A ring of 25 squares around 1/4 of a flux quantum

· · A B · · ·
· · C D E · ·
F G H I J K ·
L M ○ ○ ○ N O
P Q R S T U V
W X Y · · · ·

A flux f = 1/4 threads the hole ○, and the lettered unit squares are field-free, with Neumann walls. Bound the lowest eigenvalue λ₁ of the continuum magnetic Laplacian.

Bounds, including those on the difference between two levels, are rounded outwards (lower ones down, upper ones up). Gaps and that difference come from the printed bounds.

For an upper bound, let ψ have constant modulus, and let its phase change only across the strips from the hole to the outside: S and T of length 1; EJ, LM, NO and RY of length 2; ACH and BDI of length 3. They add like resistors, to Σ1/length = 14/3, so λ₁ ≤ (π/2)²/(25×14/3) ≤ 0.0212.

From below, split ψ into its means on the squares and a remainder, which costs at least π². That gives 1/λ₁ ≤ 1/a + 1/π², where a is the lowest level of the squares' graph Laplacian, with the phase π/2 on QR and XY. Less 0.00965, that matrix has these Gaussian pivots:

square | neighbours | diagonal | pivot
A | B C | 1.99035 | 1.990
B | A D | 1.99035 | 1.488
C | A D H | 2.99035 | 2.318
D | B C E I | 3.99035 | 2.546
E | D J | 1.99035 | 1.598
F | G L | 1.99035 | 1.990
G | F H M | 2.99035 | 2.488
H | C G I | 2.99035 | 1.994
I | D H J | 2.99035 | 1.677
J | E I K | 2.99035 | 1.288
K | J N | 1.99035 | 1.214
L | F M P | 2.99035 | 2.338
M | G L Q | 2.99035 | 1.677
N | K O U | 2.99035 | 2.142
O | N V | 1.99035 | 1.524
P | L Q W | 2.99035 | 2.373
Q | M P R X | 3.99035 | 2.632
R | Q S Y | 2.99035 | 2.610
S | R T | 1.99035 | 1.607
T | S U | 1.99035 | 1.368
U | N T V | 2.99035 | 1.643
V | O U | 1.99035 | 0.289
W | P X | 1.99035 | 1.404
X | Q W Y | 2.99035 | 1.346
Y | R X | 1.99035 | 7.1×10⁻⁶

All 25 are positive, so a > 0.00965 and λ₁ ≥ 0.00964. On Crouzeix–Raviart triangles of diameter h:

h | edges | Liu's bound | linear Ritz | gap/Ritz | time
1 | 167 | 0.0105 | 0.0132 | 20% | 10 ms
1/2 | 634 | 0.0112 | 0.0123 | 8.9% | 30 ms
1/4 | 2468 | 0.01153 | 0.01195 | 3.5% | 50 ms
1/8 | 9736 | 0.01165 | 0.01183 | 1.5% | 0.2 s

Given Liu's bound on a higher level, Lehmann–Goerisch with quartic elements encloses two.

f | graph bound | given | λ₁ | λ₂ | strips' bound
1/16 | 0.000612 | λ₃ ≥ 0.202 | 0.0007465 to 0.0007466 | 0.1476 to 0.1477 | 3π²/22400 ≤ 0.00133
1/8 | 0.00243 | λ₃ ≥ 0.215 | 0.002976 to 0.002977 | 0.1349 to 0.1350 | 3π²/5600 ≤ 0.00529
1/4 | 0.00964 | λ₃ ≥ 0.242 | 0.01173 to 0.01174 | 0.1052 to 0.1053 | 3π²/1400 ≤ 0.0212
3/8 | 0.0208 | λ₃ ≥ 0.262 | 0.02540 to 0.02541 | 0.07753 to 0.07755 | 27π²/5600 ≤ 0.0476
7/16 | 0.0269 | λ₃ ≥ 0.268 | 0.03279 to 0.03281 | 0.06653 to 0.06655 | 21π²/3200 ≤ 0.0648
1/2 | 0.0302 | λ₃ ≥ 0.27 | 0.03675 to 0.03677 | 0.06136 to 0.06138 | 3π²/350 ≤ 0.0846

At f = 1/2 they avoid crossing by 0.0245 to 0.0247, and the lower quartic state has these probabilities, in percent and uncertified:

  ·   · 6.2 6.0   ·   ·   ·
  ·   · 6.0 5.6 4.7   ·   ·
6.1 6.0 5.9 5.2 3.9 2.3   ·
5.8 5.5   ○   ○   ○ 1.0 0.8
5.4 4.7 3.2 1.2 0.1 0.3 0.5
5.2 4.6 3.8   ·   ·   ·   ·